Moment bounds for a tetrahedron of two-orbital ions with nine electrons

The cluster has eight orbitals and nine electrons, with model parameters in eV:
- ions A, C and D: orbitals a and b at ε = 0, with a raised by 0.3; U = 4, J = 0.8
- ion B: orbitals a and b at ε = 0, with a raised by 0.3; U = 4, J = 0.8
Each atom has Σ εᵢnᵢ + U Σ nᵢ↑nᵢ↓, plus Kanamori's (U − 5J/2)nᵢnⱼ − 2J Sᵢ·Sⱼ + J(c†ᵢ↑c†ᵢ↓cⱼ↓cⱼ↑ + h.c.) for each pair of its orbitals. The hopping −t Σσ (c†ᵢσ cⱼσ + h.c.) has t = 0.6 for A(a)–B(a), B(a)–C(a), C(a)–D(a), A(a)–D(a), A(a)–C(a) and B(a)–D(a).

E(S) is this finite model's lowest energy with total spin S, measured from 14 eV, the rounded minimum without hopping. Do high-degree operators on single atoms or bilinears between atoms give the better lower bound?

Bounds are rounded outwards (lower ones down, upper ones up, after a tiny safety margin that can shift even round values). Gaps and percentages come from the printed numbers.

Writing n(s) for n electrons with spin s, the interacting atoms have these lowest energies at and near their fillings:
- A, B, C and D: 1(1/2) at 0; 2(0) at 3.446; 2(1) at 1.9; 3(1/2) at 8.3; 4(0) at 16.6

Without hopping, a lowest state has 2(1) on A, 2(1) on B, 2(1) on C and 3(1/2) on D, at 1.9 + 1.9 + 1.9 + 8.3. With it, numerical eigenvectors give E(1/2) ≤ −0.9442, E(3/2) ≤ −1.1535, E(5/2) ≤ −1.3285 and E(7/2) ≤ −1.4999. For certified lower bounds we minimize ⟨H⟩ over symmetric moments that make ⟨X†Y⟩ positive semidefinite for X and Y in one list for the whole cluster, in a state annihilated by Σnᵢ − 9, by the total Sᶻ − S and S⁺, and by operators that lead to an impossible sector. The list always has 1, c, c† and the bilinears within each atom.

One route adds the bilinears between atoms, which gives the D, Q and G conditions. The other makes each interacting atom's density matrix positive, and adds the spin-½ parts of its cubic operators c†cc and quintic ones c†c†ccc, with adjoints, in which just one orbital, a hopping one, appears an odd number of times. For example, with A's orbitals numbered in order, the commutator of c₁↑ with that atom's energy is 0.3c₁↑ + 4n₁↓c₁↑ + 1.6n₂↑c₁↑ + 2.4n₂↓c₁↑ − 0.8S⁻₂c₁↓ + 0.8c†₁↓c₂↓c₂↑. Spin dressing adds Sᶻc↑ + S⁻c↓, with an ion's spin and another atom's hopping electron.

constraints | moments for each S | seconds | E(3/2) ≥ | E(5/2) ≥ | E(7/2) ≥ | gap/|E(5/2)|
atomic density matrices | 35, 35, 35 | 0.3 | −2.401 | −2.401 | −1.5001 | 81%
those + cubic | 63, 63, 63 | 0.6 | −1.758 | −1.634 | −1.5001 | 23%
those + cubic + quintic | 123, 123, 123 | 1 | −1.717 | −1.618 | −1.5001 | 22%
DQG | 53, 53, 53 | 0.6 | −1.574 | −1.434 | −1.5001 | 7.9%
DQG + atomic density matrices | 58, 58, 58 | 1 | −1.501 | −1.3461 | −1.5001 | 1.3%
both routes | 138, 138, 138 | 1.8 | −1.499 | −1.3349 | −1.5001 | 0.48%
both + spin dressing | 180, 180, 180 | 2.5 | −1.295 | −1.3349 | −1.5001 | 0.48%

For the sextet, which hopping takes down to −1.33 eV, the atomic route leaves 2.7 times the gap that DQG does. The trial states put the sextet 171.4 meV above the octet, and the table proves at least 165 meV. These are some uncertified optimal moments for S = 5/2, each rounded on its own, where a hop is Σσ (c†c + h.c.).

mean of | first row | with cubic | DQG | last row | trial state, symmetrized
electrons in A(a) | 1.000 | 1.202 | 1.205 | 1.248 | 1.250
electrons in A(b) | 1.250 | 1.048 | 1.045 | 1.002 | 1.000
spin squared on A | 1.688 | 1.681 | 1.654 | 1.670 | 1.670
hop A(a)–B(a) | 0.667 | 0.529 | 0.444 | 0.473 | 0.473
spin product of A and B | 0.167 | 0.169 | 0.178 | 0.172 | 0.172

Scaling every hopping changes the comparison as follows, leaving out S = 7/2 (within 1 meV throughout).

S | factor | E(S) ≤ | with cubic | gap | DQG | gap
3/2 | 0.25 | −0.0574 | −0.277 | 383% | −0.576 | 903%
3/2 | 0.5 | −0.3782 | −0.771 | 104% | −0.828 | 119%
3/2 | 2 | −2.8240 | −3.774 | 34% | −3.362 | 19%
3/2 | 4 | −7.9747 | −8.649 | 8.5% | −8.254 | 3.5%
5/2 | 0.25 | −0.0866 | −0.221 | 155% | −0.525 | 506%
5/2 | 0.5 | −0.4905 | −0.688 | 40% | −0.737 | 50%
5/2 | 2 | −3.0624 | −3.593 | 17% | −3.1518 | 2.9%
5/2 | 4 | −7.5031 | −7.915 | 5.5% | −7.5366 | 0.45%